The Neumann gap of a polyomino of 15 squares

· · A B · · ·
C D E F G H I
J K L M N O ·

With ∂ψ/∂n = 0 on the boundary of these 15 unit squares, the continuum −∇² has λ₁ = 0. Bound λ₂. Where is its eigenfunction steepest?

Bounds are rounded outwards (lower ones down, upper ones up). Widths come from the printed bounds.

Let m be the mean of ψ on a square. Over adjacent pairs, Σ(m − m′)² ≤ ∫|∇ψ|², and the variance within the squares is at most ∫|∇ψ|²/π². Adding the variances between and within them gives 1/λ₂ ≤ 1/a + 1/π², where a is the gap of the squares' graph Laplacian.

Dropping AE, JK, KL, LM, MN and NO leaves a tree. Join every pair of squares by its path. By Cauchy–Schwarz, 15/a is at most the largest total length of the paths through one link.

link | smaller side | sizes | each side's summed distances to it | total length
EF | CDEJKL | 6, 9 | 9, 15 | 6×9 + 9×9 + 6×15 = 225
FG | GHINO | 5, 10 | 6, 19 | 5×10 + 10×6 + 5×19 = 205
DE | CDJK | 4, 11 | 4, 25 | 4×11 + 11×4 + 4×25 = 188
GH | HIO | 3, 12 | 2, 30 | 3×12 + 12×2 + 3×30 = 150
CD | CJ | 2, 13 | 1, 37 | 2×13 + 13×1 + 2×37 = 113
BF | AB | 2, 13 | 1, 27 | 2×13 + 13×1 + 2×27 = 93
CJ | J | 1, 14 | 0, 50 | 14 + 50 = 64
HI | I | 1, 14 | 0, 43 | 14 + 43 = 57
HO | O | 1, 14 | 0, 43 | 14 + 43 = 57
AB | A | 1, 14 | 0, 40 | 14 + 40 = 54
DK | K | 1, 14 | 0, 39 | 14 + 39 = 53
GN | N | 1, 14 | 0, 34 | 14 + 34 = 48
EL | L | 1, 14 | 0, 32 | 14 + 32 = 46
FM | M | 1, 14 | 0, 29 | 14 + 29 = 43

So a ≥ 1/15 and λ₂ ≥ 0.0662. The full Laplacian has the diagonal (2, 2, 2, 3, 4, 4, 3, 3, 1, 2, 3, 3, 3, 3, 2). With 0.229 taken off it, the pivots are 1.77, 1.21, 1.77, 2.21, 2.49, 2.08, 2.29, 2.33, 0.343, 1.02, 0.464, −2.64, 3.98, 2.08, 0.0067. Only L's is negative, so a > 0.229 and λ₂ ≥ 0.223. From above, try a bilinear ψ with these corner values:

  ·   ·  −5  −3  −1   ·   ·   ·
−18 −16  −8  −3   3  14  21  23
−18 −16 −10  −2   6  14  19  23
−18 −16 −10  −2   7  14  17   ·

Summed from A to O, ∫|∇ψ|² = (96 + 136 + 24 + 304 + 264 + 322 + 564 + 226 + 64 + 24 + 216 + 384 + 436 + 340 + 106)/6 = 1753/3, ∫ψ² = (858 + 100 + 10416 + 5776 + 1320 + 196 + 3360 + 10516 + 16672 + 10416 + 6192 + 1488 + 400 + 3952 + 9268)/36 = 40465/18 and ∫ψ = 1/4. Without its mean, ψ gives λ₂ ≤ 0.260. On triangles of diameter h, Crouzeix–Raviart elements with Liu's correction, and conforming linear ones, give these lower and upper bounds:

h | edges | lower | upper | width/upper | time
1 | 100 | 0.235 | 0.260 | 9.6% | 8 ms
1/2 | 380 | 0.2424 | 0.2512 | 3.5% | 20 ms
1/4 | 1480 | 0.2450 | 0.2484 | 1.4% | 40 ms
1/8 | 5840 | 0.2460 | 0.2473 | 0.53% | 0.3 s (also bounding λ₃ to λ₆)

As the last mesh also gives λ₃ ≥ 0.650, the level is simple. An accurate trial state spends these percentages of its kinetic energy in each square, uncertified:

 ·  ·  2  3  ·  ·  ·
 1  7  9 12 14  7  2
 1  6 10 13 10  3  ·

F, G and M take 39% of it, on 20% of the area.